Cutting a C₁₄H₁₄ dication with one hexagon into fragments: lower bounds in the Hubbard model

The neutral parent is C₁₄H₁₄, with the SMILES C=CC(=C)C1=CC(=C)C(=C)C(=C)C1=C. Its 14 carbons, numbered in that order, have one π orbital each, and the 14 bonds are 1–2–3–4, 5–6–7–8, 9–10, 11–12, 13–14, 3–5, 5–13, 7–9, 9–11 and 11–13. The Hamiltonian is H = −t Σ hᵢⱼ + U Σ nᵢ↑nᵢ↓, where hᵢⱼ = Σσ (c†ᵢσ cⱼσ + h.c.) hops along a bond. Here t = 1 and U = 6, so energies are in units of t.

We bound E₀, the lowest energy of this finite lattice model with 12 π electrons, using interacting pieces of at most six atoms.

Bounds are rounded outwards (lower ones down, upper ones up, after a tiny safety margin that can shift even round values). Gaps and percentages come from the printed numbers.

From above, the best determinant found, with Sᶻ = 1, gives −6.394 and a matrix-product state of bond dimension 200 gives E₀ ≤ −8.409, with a hopping energy of −11.7. For a lower bound, put xᵢ = nᵢ − 1 and qᵢ = xᵢ²/2. Since Σxᵢ = −2, the on-site terms equal 6Σqᵢ − 6, and any multiple μ(Σxᵢ + 2) can be subtracted. If H is cut into pieces, E₀ is at least the sum of their lowest eigenvalues, each taken over all electron numbers N and spins S (Anderson's bound).

Start with the bonds. Each term is shared equally among those of the 14 pieces that contain it. Here μ = −3. Like pieces share a row.

piece | how many | N, S | energy ≥
−h₁₂ + 6q₁ + 3q₂ + 3x₁ + (3/2)x₂ | 1 | 1, 1/2 | −1.001
−h₂₃ + 3q₂ + 2q₃ + (3/2)x₂ + x₃ | 3 | 2, 0 | −1.125
−h₃₄ + 2q₃ + 6q₄ + x₃ + 3x₄ | 5 | 1, 1/2 | −1.001
−h₃₅ + 2(q₃ + q₅) + x₃ + x₅ | 5 | 2, 0 | −1.237

So E₀ ≥ −1.001 − 3×1.125 − 5×1.001 − 5×1.237 = −15.566. The pieces' ground states disagree: ⟨q₂⟩ is 0.122 in {2, 3} but 0.250 in {1, 2} (the trial state has 0.079). Moving a little of a term to the piece where it contributes the higher energy raises the sum.

The next table tunes the shares, then adds a free-electron piece that spans the whole graph (its minimum is −Σ|one-electron levels|), and then lets overlapping pieces trade terms Sᵢ·Sⱼ, xᵢxⱼ and longer hops that cancel in the sum. Each entry has its own tuned μ. A piece that lies inside a larger one is dropped. A linking piece is a bond that those rings miss, with its neighbours if that makes at most six.

pieces | how many | atoms in each | equal | tuned | free piece | trades | gap/hopping energy | seconds
bonds | 14 | 2 | −15.417 | −15.267 | −12.824 | −12.824 | 38% | 2.2
stars (an atom and its neighbours) | 8 | 3–4 | −10.467 | −9.578 | −9.578 | −9.566 | 9.9% | 3.0
connected triples | 20 | 3 | −12.073 | −11.256 | −11.122 | −10.888 | 21% | 6.4
hexagons with linking pieces | 7 | 4–6 | −10.442 | −9.374 | −9.374 | −9.240 | 7.1% | 13
connected sets of four | 32 | 4 | −11.504 | −9.515 | −9.515 | −9.460 | 9.0% | 46
bonds with all their neighbours | 8 | 5–6 | −10.060 | −9.075 | −9.075 | −8.909 | 4.3% | 44

For the bonds with all their neighbours, the three steps remove 60%, 0% and 10% of the equal shares' gap.

Here is a whole certificate on the bonds with all their neighbours, with the shares from the column “tuned” rounded. Here μ = −1.9, which leaves a constant of −2.2. A piece's slack is its mean in the trial state less its bound.

piece | copies | N, S | energy ≥ | slack
−h₁₂ − 0.88h₂₃ − 0.76h₃₄ − 0.36h₃₅ + 6q₁ + 5.78q₂ + 4.15q₃ + 4.61q₄ + 0.64q₅ + 1.9x₁ + 1.86x₂ + 1.31x₃ + 1.45x₄ + 0.11x₅ | 1 | 5, 1/2 | −1.421 | 0.062
−0.12h₂₃ − 0.24h₃₄ − 0.33h₃₅ − 0.25h₅₆ − 0.15h₅,₁₃ + 0.22q₂ + 1.43q₃ + 1.39q₄ + 1.6q₅ + 0.72q₆ + 0.17q₁₃ + 0.04x₂ + 0.48x₃ + 0.45x₄ + 0.53x₅ + 0.21x₆ + 0.02x₁₃ | 1 | 5, 1/2 | −0.563 | 0.080
−0.03(h₃₅ + h₅,₁₃ + h₆₇) − 0.07h₅₆ + 0.03q₃ + 0.3q₅ + 0.33q₆ + 0.05q₇ + 0.02q₁₃ + 0.01x₃ + 0.11x₅ + 0.12x₆ + 0.02x₇ | 1 | 4, 0 | −0.100 | 0.021
−0.28h₃₅ − 0.42h₅₆ − 0.57h₅,₁₃ − 0.23h₁₁,₁₃ − 0.49h₁₃,₁₄ + 0.39q₃ + 2.65q₅ + 1.2q₆ + 0.28q₁₁ + 2.73q₁₃ + 2.91q₁₄ + 0.1x₃ + 0.89x₅ + 0.37x₆ + 0.09x₁₁ + 0.93x₁₃ + 0.95x₁₄ | 1 | 4, 0 | −1.060 | 0.145
−0.26h₅₆ − 0.56h₆₇ − 0.48h₇₈ − 0.23h₇₉ + 0.52q₅ + 2.66q₆ + 2.68q₇ + 2.83q₈ + 0.2q₉ + 0.19x₅ + 0.9(x₆ + x₈) + 0.87x₇ + 0.02x₉ | 1 | 5, 1/2 | −0.789 | 0.103
−0.25h₅,₁₃ − 0.24h₉,₁₁ − 0.5h₁₁,₁₂ − 0.55h₁₁,₁₃ − 0.51h₁₃,₁₄ + 0.29q₅ + 0.33q₉ + 2.77q₁₁ + 3.03q₁₂ + 2.79q₁₃ + 3.09q₁₄ + 0.07(x₅ + x₉) + 0.9x₁₁ + 0.96x₁₂ + 0.89x₁₃ + 0.95x₁₄ | 1 | 5, 1/2 | −0.976 | 0.090
−0.41h₆₇ − 0.52(h₇₈ + h₉,₁₀) − 0.57h₇₉ − 0.22h₉,₁₁ + 1.09q₆ + 3.05q₇ + 3.17q₈ + 2.82q₉ + 3.11q₁₀ + 0.22q₁₁ + 0.3x₆ + 0.97x₇ + x₈ + 0.94x₉ + 0.99x₁₀ + 0.03x₁₁ | 1 | 6, 0 | −1.057 | 0.093
−0.2h₇₉ − 0.48h₉,₁₀ − 0.54h₉,₁₁ − 0.5h₁₁,₁₂ − 0.22h₁₁,₁₃ + 0.22q₇ + 2.65q₉ + 2.89q₁₀ + 2.73q₁₁ + 2.97q₁₂ + 0.29q₁₃ + 0.04x₇ + 0.87x₉ + 0.91x₁₀ + 0.88x₁₁ + 0.94x₁₂ + 0.06x₁₃ | 1 | 5, 1/2 | −0.925 | 0.088

So E₀ ≥ −2.2 − 1.421 − 0.563 − 0.100 − 1.060 − 0.789 − 0.976 − 1.057 − 0.925 = −9.091. The slacks add up to 0.682, which is this certificate's gap, and 21% of that lies in the piece on {3, 5, 6, 11, 13, 14}. The best entry in the table of all the cuts gives −8.909 ≤ E₀ ≤ −8.409.